Weighted clusters for the spin-1/2 ring-exchange model on a planar tiling (3².4²; 3.4⁴; 4⁴), J = (1, 0.8, 1, 1), K = −0.2

Spins 1/2 sit on an infinite planar tiling with the polygons (3².4²; 3.4⁴; 4⁴) around its vertices. Its 2D cell has ten sites (A1 to A4, B1 to B4, C1, C2), and C1(0,1) is C1 shifted by (0,1) cells. Each cell's 22 bonds form four symmetry classes:
class 1, J₁ = 1: B1–B2, B3–B4 (making dimers)
class 2, J₂ = 0.8: A1–C1, A1–C2, A2–C1(0,1), A2–C2, A3–C1, A3–C2(−1,0), A4–C1(1,1), A4–C2 (making a connected net)
class 3, J₃ = 1: A1–B1, A2–B3, A3–B4(−1,−1), A4–B2(1,0) (making dimers)
class 4, J₄ = 1: A1–B3(0,−1), A1–B4(0,−1), A2–B1, A2–B2, A3–B1, A3–B2, A4–B3, A4–B4 (making squares)
H = Σ J Sᵢ·Sⱼ + K Σ R counts each bond once, with K = −0.2 and ħ = 1. Each cell has a term R on the rings A1–B3(0,−1)–A4(0,−1)–B4(0,−1) and A2–B1–A3–B2. It is the cyclic permutation of the four spins plus its inverse. Bound the ground-state energy per site, e.

Bounds are rounded outwards (lower ones down, upper ones up). Unless stated otherwise, gaps and percentages come from the printed numbers.

Let c₁, c₂, c₃, c₄ be the means of ⟨S·S⟩ over each class and r that of ⟨R⟩ over the rings. Then e = 0.2 c₁ + 0.64 c₂ + 0.4 c₃ + 0.8 c₄ − 0.04 r. One bond has S·S = −3/4, 1/4 at total spin 0, 1, with levels −0.75, 0.25 in classes 1, 3 and 4; −0.6, 0.2 in class 2. R lies between −2 and 2. Term by term, e ≥ −(7/5) × 0.75 − (4/5) × 0.6 − (1/5) × 0.4 = −1.6100.

Any state bounds e from above. These repeat a unit along the given cell vectors, perhaps with commuting or disjoint gates on top, so that interval arithmetic can evaluate them on the infinite lattice.
optimized unit | repeated by | e ≤
ten unentangled spins | (1,0) (0,1) | −0.41 + 10⁻⁶
one 10-site cluster | (1,0) (0,1) | −0.5394
one 16-site and one 4-site cluster joined by five 4-site gates | (1,1) (1,−1) | −0.5718

For Anderson's cluster bound, spread one cell's total couplings, 2 for c₁, 6.4 for c₂, 4 for c₃, 8 for c₄ and −0.4 for r, over the matching terms in a cluster, to make an operator W. Averaged over its symmetry copies, ⟨W⟩ = 10e in the ground state, so e ≥ λ/10 for its lowest eigenvalue λ. The weights can be tuned, and other terms added with weights that cancel over equivalent places, since neither changes that average. These are five of 36 clusters tried with tuned weights, each the best trade-off of bound and simplicity in its size range, except III, picked as a weaker contrast:
I, A1 with its five neighbours and two further sites: A1, B1, B3(0,−1), B4(0,−1), A4(0,−1), B2, C1, C2
II, A1 with its five neighbours and four further sites: A1, B1, B3(0,−1), B4(0,−1), A4(0,−1), B2, C1, C2, A2, A3
III, a class-1 bond with its four neighbours and four further sites: B1, B2, A2, A3, A1, A4(−1,0), C1, C2, C1(0,1), C2(−1,0)
IV, B1 with its four neighbours and eight further sites: B1, B2, A1, A4(−1,0), A2, A3, B3(0,−1), B4(0,−1), A4(0,−1), C1, C2, B3, B4(−1,−1)
V, a class-1 bond with its four neighbours and ten further sites: B1, B2, A2, A3, A1, A4(−1,0), B3(−1,0), B3(0,−1), B4(−1,0), B4(0,−1), A4(0,−1), A1(−1,1), C1, C2, C1(0,1), C2(−1,0)

The table has certified lower bounds on e, with the number of free weights in brackets. The gap is from a row's best bound to the best trial state's energy, relative to 0.5618, that state's depth below the infinite-temperature energy −0.01.
cluster | sites | bonds by class | equal weights | tuned weights | added pair terms | added four-site terms | gap | seconds
I | 8 | 2+2+1+4 | −0.7448 | −0.6170 (2) | −0.6143 (4) | none free | 7.6% | 0.2
II | 10 | 2+4+1+8 | −0.7152 | −0.6136 (6) | −0.6133 (10) | −0.6130 (24) | 7.3% | 0.9
III | 10 | 1+8+2+4 | −0.6964 | −0.6879 (1) | −0.6878 (2) | none free | 21% | 0.3
IV | 13 | 2+4+4+8 | −0.6811 | −0.6107 (8) | −0.6059 (19) | not run | 6.1% | 4
V | 16 | 3+8+2+12 | −0.6737 | −0.6093 (5) | −0.6035 (10) | not run | 5.6% | 29
On V, tuned weights close 63% of the gap from −0.6737 and added pair terms 5.7%. The 8 sites of I beat the 10 of III by 0.0735.

Number the sites of IV from 1 to 13. Each row's terms share its weight evenly.
for | terms | equal weight | mean in a ground state of that W | tuned weight
c₁ | 1–2 | 1 | 0.031 | 0.21
c₁ | 7–8 | 1 | 0.250 | 1.79
c₂ | 3–10, 3–11 | 3.2 | −0.311 | 5.88
c₂ | 5–11, 6–10 | 3.2 | −0.471 | 0.52
c₃ | 1–3 | 1 | −0.274 | 3.49
c₃ | 2–4 | 1 | −0.669 | 0.01
c₃ | 5–12, 6–13 | 2 | −0.359 | 0.5
c₄ | 1–5, 1–6 | 2 | −0.308 | 1.17
c₄ | 2–5, 2–6 | 2 | −0.174 | 0.37
c₄ | 3–7, 3–8 | 2 | −0.345 | 6.91
c₄ | 7–9, 8–9 | 2 | −0.498 | −0.45
r | 5–1–6–2 | −0.2 | 0.259 | −0.09
r | 3–7–9–8 | −0.2 | 1.128 | −0.31
Equal weights let c₄ be −0.498 on 7–9 but −0.174 on the equivalent 2–5. Tuning gives these two terms the weights −0.23 and 0.19, and both means become −0.378 in a mixture of the tuned W's lowest states. For total Sᶻ = 1/2, 3/2, 5/2, 7/2, 9/2, W's lowest levels are −6.1062, −6.1062, −6.1013, −6.0704, −5.3704, and no other sector goes below the least of them. With these rounded weights, interval Cholesky factorization proves W ≥ −6.1063, so e ≥ −0.6107.

That optimum still tells apart operators that the lattice makes equivalent. Added terms equalize the sets (a), (b) and (c) in turn, each the best of up to four tried, using four of the eleven further free weights.
set | added terms | mean just before its turn | weight
(a) | S·S on 3–12, 3–13 | −0.150 | 0.199
(a) | S·S on 4–12, 4–13 | −0.341 | −0.199
(b) | S·S on 2–10, 2–11 | 0.212 | −1.122
(b) | S·S on 7–11, 8–10 | 0.230 | 1.122
(c) | S·S on 1–7, 1–8 | 0.214 | 0.804
(c) | S·S on 1–12, 1–13 | 0.196 | −0.333
(c) | S·S on 2–12, 2–13 | 0.199 | −0.471
The 13 earlier weights are now 0.669, 1.331, 6.03, 0.37, 3.418, 0.203, 0.379, 0.706, 0.614, 7.085, −0.405, −0.16, −0.24. With this rounding, W ≥ −6.0846, so e ≥ −0.6085, a gain of 0.0022. With unrounded weights, the three steps bring 29%, 38% and 33% of the gain. The table's −0.6059 comes from a separate certificate, with all 19 free weights tuned to seven decimals.

The best lower bound is the table's entry for V with added pair terms, whose certificate isn't printed. So −0.6035 ≤ e ≤ −0.5718, which is 0.1618 to 0.1935 below the unentangled state's −0.41. Diagonalizing 20 sites with periods (1,1) (1,−1) gives an uncertified −0.5894.
uncertified mean | optimum of cluster V | best trial state | difference × coefficient in e
c₁ | 0.2052 | 0.2289 | 0.0047
c₂ | −0.3018 | −0.2724 | 0.0188
c₃ | −0.3360 | −0.2689 | 0.0268
c₄ | −0.3628 | −0.3810 | −0.0146
r | 0.6703 | 0.7748 | −0.0042
The last column adds up to 0.0315, which differs from cluster V's gap of 0.0317 owing to rounding.

Retuning cluster IV, without added terms, at other values of K gives these bounds, beside some of its uncertified means:
K | e ≥ | r
−0.8 | −0.7532 | 1.55
−0.6 | −0.6948 | 1.35
−0.4 | −0.6461 | 1.07
0 | −0.5914 | 0.26
0.2 | −0.5911 | −0.23
0.6 | −0.6422 | −0.99
Used as a trial state at another K, the original ground state has energy e + (0.2 r)(K + 0.2), which can't be below that row's bound. Since e ≤ −0.5718, K = 0.2 gives r ≥ (−0.5911 + 0.5718)/0.08 ≥ −0.242 and K = −0.8 gives r ≤ (−0.7532 + 0.5718)/(−0.12) ≤ 1.512.